Three electrons in a row of four wells, in one dimension

Three electrons (ħ = m = 1) move in the continuum on the whole line, in the potential v(x) = −5 exp(−(x + 4.5)²) − 4.5 exp(−(x + 1.5)²) − 4 exp(−(x − 1.5)²) − 4 exp(−(x − 4.5)²). They have the softened Coulomb repulsion w(r) = 1/√(r² + 0.25). E is the lowest doublet, and E′ the lowest quartet.

Bounds, including those on v, orbital energies and Onsager's cost, are rounded outwards (lower ones down, upper ones up). Gaps come from the printed numbers.

Cutting the line at ±8 with Neumann conditions can only lower E, and v ≥ −0.001 outside. With one, two or three electrons out there, their repulsion dropped and the rest bounded as below, the energy is at least −6.483 − 0.001 = −6.484, −3.617 − 2 × 0.001 = −3.619 or −3 × 0.001 = −0.003. So a lower bound for |x| < 8 holds on the whole line, up to −6.484.

Inside the cuts, orbitals 1 to 5 have energies of at least −3.617, −3.208, −2.819, −2.759, −1.425. Dropping w gives E ≥ −2 × 3.617 − 3.208 = −10.442.

Onsager: w is positive definite, so the three electrons with countercharges 1, 0.6, 0.4 and 0.5 at −4.5, −1.5, 1.5 and 4.5 have energy ≥ 0, self-terms included. In place of their repulsion, v gains w(|x + 4.5|) + 0.6w(|x + 1.5|) + 0.4w(|x − 1.5|) + 0.5w(|x − 4.5|), at a cost of ½(3 + 1² + 0.6² + 0.4² + 0.5²)w(0) + 1.04w(3) + 0.7w(6) + 0.5w(9) ≤ 5.284. The new levels inside the cuts give E ≥ −2 × 1.736 − 1.684 − 5.284 = −10.440, no real gain.

A preliminary trial state gives E ≤ −8.98. Bazley's inequality w ≥ P[P(w + c)⁻¹P]⁻¹P − c holds for any projection P and shift c > 0. If P keeps the orbital products with energy under the cutoff −8.98 + 3c, all others stay at or above −8.98, and a finite matrix gives the bound. Projected singly, the pairs in the orbitals (1,1,2), even or odd under exchange, would trade means for harmonic means:
pair | number | ⟨w⟩ | 1/⟨1/(w + 0.3)⟩ − 0.3
(1,1) even | 1 | 1.449 | 1.322
(1,2) odd | 1.5 | 0.355 − 0.007 ≈ 0.348 | 0.336
(1,2) even | 0.5 | 0.355 + 0.007 ≈ 0.362 | 0.341
First order is about −10.442 + 1.449 + 1.5 × 0.348 + 0.5 × 0.362 ≈ −8.290. The cutoff −8.08 keeps 25 doublets and gives −8.998. The best trial state's main configurations in the first eight orbitals have these uncertified weights.
orbitals | energy | in that matrix's lowest state | in the best trial state
(1,2,3) | −3.617 − 3.208 − 2.819 = −9.644 | 0.5487 | 0.5445
(1,2,4) | −3.617 − 3.208 − 2.759 = −9.584 | 0.4305 | 0.4335
(1,1,3) | −2 × 3.617 − 2.819 = −10.053 | 0.0099 | 0.0097
(1,1,4) | −2 × 3.617 − 2.759 = −9.993 | 0.0074 | 0.0074
(2,2,3) | −2 × 3.208 − 2.819 = −9.235 | 0.0019 | 0.0018
(2,2,4) | −2 × 3.208 − 2.759 = −9.175 | 0.0014 | 0.0014
(2,3,5) | −3.208 − 2.819 − 1.425 = −7.452 | left out | 0.0004
all others | – | 0.0002 | 0.0013

Rayleigh–Ritz with walls at ±8 gives upper bounds, and gaps are relative to w's effect, 1.45.
c | cutoff | Neumann states | lower | upper | gap | time
0.3 | −8.08 | 25 | −8.998 | −8.984 | 0.97% | 30 ms
0.7 | −6.88 | 69 | −8.98937 | −8.98850 | 0.060% | 30 ms
1.5 | −4.48 | 248 | −8.988837 | −8.988752 | 0.0059% | 60 ms
3 | 0.02 | 1073 | −8.988791 | −8.988773 | 0.0012% | 0.52 s
With fewer states, Neumann cuts at ±5 give −9.969 inside but only −11.926 outside, and walls there give −7.887. Neumann cuts at ±6 give −9.038 inside and −7.031 outside, and walls there give −8.944. Altogether −8.988791 ≤ E ≤ −8.988773.

The same method encloses the other state.
state | bound without w (inside the cuts) | main orbitals and weight | lower | upper | minus E
lowest quartet | −9.644 | (1,2,3), 56% | −8.986702 | −8.986688 | [0.002071, 0.002103]

Other repulsions give:
w | E | E′ − E
0.1/√(r² + 0.25) | [−10.22629, −10.22599] | [0.65775, 0.65806]
0.25/√(r² + 0.25) | [−9.9069, −9.9052] | [0.44035, 0.44207]
0.5/√(r² + 0.25) | [−9.3802, −9.3754] | [0.07318, 0.07800]
1.5/√(r² + 0.25) | [−8.67622, −8.67619] | [0.00103, 0.00108]